Ground-state bootstrap of a soft mode with three components

On the whole of ℝ³, with ħ = 1, H = ½(p_x² + p_y² + p_z²) + V and
  V = −0.25(x² + y² + z²) + (x² + y² + z²)² − 3(x²y² + x²z² + y²z²) + 0.5(x² + y² + z²)³ − 0.25(xy + yz + xz) − 0.25xy.
Bound the ground energy E₀ on both sides.

Bounds, including derived ones, are rounded outwards (lower ones down, upper ones up). Widths and growth factors come from the printed numbers.

Expanded, V = 0.5x⁶ + 1.5x⁴y² + 1.5x⁴z² + 1.5x²y⁴ + 3x²y²z² + 1.5x²z⁴ + 0.5y⁶ + 1.5y⁴z² + 1.5y²z⁴ + 0.5z⁶ + x⁴ − x²y² − x²z² + y⁴ − y²z² + z⁴ − 0.25x² − 0.5xy − 0.25xz − 0.25y² − 0.25yz − 0.25z². The ground state is invariant under (x, y, z) → (−x, −y, −z) and (x, y) → (y, x). The partial derivatives of V are
  V_x = 3x⁵ + 6x³y² + 6x³z² + 3xy⁴ + 6xy²z² + 3xz⁴ + 4x³ − 2xy² − 2xz² − 0.5x − 0.5y − 0.25z
  V_y = 3x⁴y + 6x²y³ + 6x²yz² + 3y⁵ + 6y³z² + 3yz⁴ − 2x²y + 4y³ − 2yz² − 0.5x − 0.5y − 0.25z
  V_z = 3x⁴z + 6x²y²z + 6x²z³ + 3y⁴z + 6y²z³ + 3z⁵ − 2x²z − 2y²z + 4z³ − 0.25x − 0.25y − 0.5z
Stationarity, ⟨[H, O]⟩ = 0, gives
  O = xp_x: ⟨p_x²⟩ = 3⟨x⁶⟩ + 6⟨x⁴y²⟩ + 6⟨x⁴z²⟩ + 3⟨x²y⁴⟩ + 6⟨x²y²z²⟩ + 3⟨x²z⁴⟩ + 4⟨x⁴⟩ − 2⟨x²y²⟩ − 2⟨x²z²⟩ − 0.5⟨x²⟩ − 0.5⟨xy⟩ − 0.25⟨xz⟩
  O = zp_z: ⟨p_z²⟩ = 3⟨x⁴z²⟩ + 6⟨x²y²z²⟩ + 6⟨x²z⁴⟩ + 3⟨y⁴z²⟩ + 6⟨y²z⁴⟩ + 3⟨z⁶⟩ − 2⟨x²z²⟩ − 2⟨y²z²⟩ + 4⟨z⁴⟩ − 0.25⟨xz⟩ − 0.25⟨yz⟩ − 0.5⟨z²⟩
  O = xp_z − zp_x: −6⟨x³z⟩ + 6⟨xz³⟩ − 0.25⟨x²⟩ − 0.25⟨xy⟩ + 0.5⟨yz⟩ + 0.25⟨z²⟩ = 0
  O = yp_z − zp_y: −6⟨y³z⟩ + 6⟨yz³⟩ − 0.25⟨xy⟩ + 0.5⟨xz⟩ − 0.25⟨y²⟩ + 0.25⟨z²⟩ = 0
So E₀ = ⟨ε⟩, with ε = 2x⁶ + 6x⁴y² + 6x⁴z² + 6x²y⁴ + 12x²y²z² + 6x²z⁴ + 2y⁶ + 6y⁴z² + 6y²z⁴ + 2z⁶ + 3x⁴ − 3x²y² − 3x²z² + 3y⁴ − 3y²z² + 3z⁴ − 0.5x² − xy − 0.5xz − 0.5y² − 0.5yz − 0.5z².

Every state has ⟨O†O⟩ ≥ 0, and the ground state also has ⟨O†[H, O]⟩ ≥ 0, as O cannot lower its energy.

Give weight 1 to x, y and z and weight 3 to each momentum. Both conditions, for all O up to a total weight, and stationarity, for products of two such O, form a semidefinite program in the moments. Its least and greatest ⟨H⟩ bound E₀, and its duals are checked exactly. The width between the bounds is relative to the zero-point energy, E₀ − min V ≈ 2.52.

constraints | free moments | lower | upper | width | seconds
⟨V⟩ with position moments only | 29 | −0.2439 | none | — | 0.04
weight 3, without ⟨O†[H, O]⟩ ≥ 0 | 28 | 2.183 | none | — | 0.06
weight 3 (23 operators) | 37 | 2.183 | 3.21 | 0.41 | 0.1
weight 4 (47 operators) | 88 | 2.238 | 2.298 | 0.024 | 0.7
weight 5 (86 operators) | 165 | 2.2733 | 2.2770 | 0.0015 | 4
weight 6 (150 operators) | 269 | 2.274886 | 2.275038 | 6.0×10⁻⁵ | 25

Trial states give E₀ ≤ 2.293 (Hartree product) and E₀ ≤ 2.274947 (24 oscillator states a variable). The bootstrap's upper bound passes the first at weight 5.

With constraints left out at weight 4, each bound's distance from the opposite end of the best interval, [2.274886, 2.274947], grows by the factor in brackets:

restriction | lower | upper
momenta appear in no product | 2.184 (×2.5) | 3.13 (×37)
no O above weight 3 mixes variables | 2.187 (×2.4) | 2.83 (×24)
⟨O†O⟩ only without momenta | 0.29 (×54) | 3.53 (×54)
⟨O†O⟩ only to weight 3 | 2.183 (×2.5) | 3.21 (×40)
no O of weight 4 acts on x or y | 2.183 (×2.5) | 3.02 (×32)

The same constraints bound other means. The further columns are uncertified.

mean of | certified at weight 4 | a loose optimum at weight 3, without ⟨O†[H, O]⟩ ≥ 0 | Hartree product state
x² | [0.216, 0.231] | 0.2365 | 0.22
z² | [0.215, 0.231] | 0.24 | 0.22
xy | [0.004, 0.017] | 0.010 | 0 within 10⁻⁴
yz | [0.0006, 0.0101] | 0.0055 | 0 within 10⁻⁴
x⁴ | [0.131, 0.147] | 0.1342 | 0.13
p_x² | [1.134, 1.169] | 1.12 | 1.16

The loose optimum has ⟨x⁴⟩/⟨x²⟩² = 2.40, while the true ratio is in [2.45, 3.16]. The covariance of x and y is in [0.004, 0.017], so they are correlated. The harmonic approximation min V + ½Σω, with min V ≈ −0.244 and ω ≈ 1.76, 1.96, 2.17, gives 2.701, which is provably too high.